Two strictly correlated electrons in an exponential dot with a power-law core

In the continuous plane, two electrons have a density ρ that is the sum of a part ∝ (1 + r²/4)⁻⁴, holding 1, and a part ∝ exp(−2r/3), holding 1. Pairs at distance d repel with w = 1/d. V is the least mean repulsion of any plan, a joint distribution of the two positions with density ρ.

Bounds on the repulsion are rounded outwards (lower ones down, upper ones up). Gaps come from the printed numbers.

The distance is at most r₁ + r₂, with equality on opposite sides of the centre. Its mean is therefore at most ∫rρ ≈ 1·1.178 + 1·3 = 4.178, and as w is falling and convex, V ≥ w(∫rρ) ≥ 0.239. Placing the second electron at −r₁ gives V ≤ ∫ρ/(4r) ≤ 0.535. Convexity also makes it best to match small radii with large ones, since swapping partners brings two distances closer together whenever one pair has both larger radii. With N(r) the mean number within r, the optimal plan has N(r₁) = t and N(r₂) = 2 − t, for t uniform in (0, 1). The two radii meet at r = 1.50.

To bound its energy, cut t into K equal slices. Since w is convex, a pair's mean repulsion in a slice is at least w at its mean distance (Jensen), and at most the chord of w there, drawn across all distances that the positions' ranges allow (w at the least, if they are unbounded). For K = 5, with the chords from unrounded radii:
t | inner radius | outer radius | mean distance | repulsion ≥ | ≤
0 to 0.2 | 0 to 0.485 | 4.54 to ∞ | 0.316 + 6.39 | 0.1491 | 0.2206
0.2 to 0.4 | 0.485 to 0.731 | 3.17 to 4.54 | 0.6114 + 3.775 | 0.2279 | 0.2357
0.4 to 0.6 | 0.731 to 0.962 | 2.38 to 3.17 | 0.846246 + 2.74314 | 0.2785 | 0.2842
0.6 to 0.8 | 0.962 to 1.21 | 1.87 to 2.38 | 1.0828 + 2.1066 | 0.3135 | 0.3181
0.8 to 1 | 1.21 to 1.50 | 1.50 to 1.87 | 1.35 + 1.67 | 0.3311 | 0.3351

Averaging over the slices, with the last upper bound standing for V in gap/V:
K | V ≥ | V ≤ | gap/V | time
1 | 0.239 | 0.669 | 164% | <0.01 s
2 | 0.254 | 0.355 | 39% | <0.01 s
5 | 0.26002 | 0.27874 | 7.1% | 0.01 s
20 | 0.26171 | 0.26363 | 0.73% | 0.04 s
100 | 0.261911 | 0.262089 | 0.068% | 0.1 s
500 | 0.2619286 | 0.2619490 | 0.0078% | 0.8 s

The dual certificate is the Kantorovich potential u, with u′(r) = w′(r + f), where f is the partner's radius, and u(∞) = 0. Then u(r₁) + u(r₂) − w(d) is greatest on the plan, where it equals 0.527, so V = ∫ρu − 0.527. Uncertified values:
r | N(r) | f | w(r + f) | u(r) | u(f)
0.1 | 0.010 | 10.0 | 0.099 | 0.527 | 0.099
0.23 | 0.049 | 7.16 | 0.135 | 0.525 | 0.138
0.41 | 0.147 | 5.12 | 0.181 | 0.520 | 0.188
0.61 | 0.298 | 3.75 | 0.229 | 0.512 | 0.245
0.79 | 0.451 | 2.93 | 0.269 | 0.501 | 0.296
0.96 | 0.598 | 2.39 | 0.299 | 0.487 | 0.339
1.1 | 0.715 | 2.06 | 0.316 | 0.473 | 0.370
1.3 | 0.868 | 1.73 | 0.330 | 0.452 | 0.405
1.6 | 1.062 | 1.40 | 0.333 | 0.419 | 0.441
2.1 | 1.301 | 1.08 | 0.314 | 0.366 | 0.475
3.2 | 1.607 | 0.723 | 0.255 | 0.277 | 0.505
5.1 | 1.851 | 0.413 | 0.181 | 0.188 | 0.520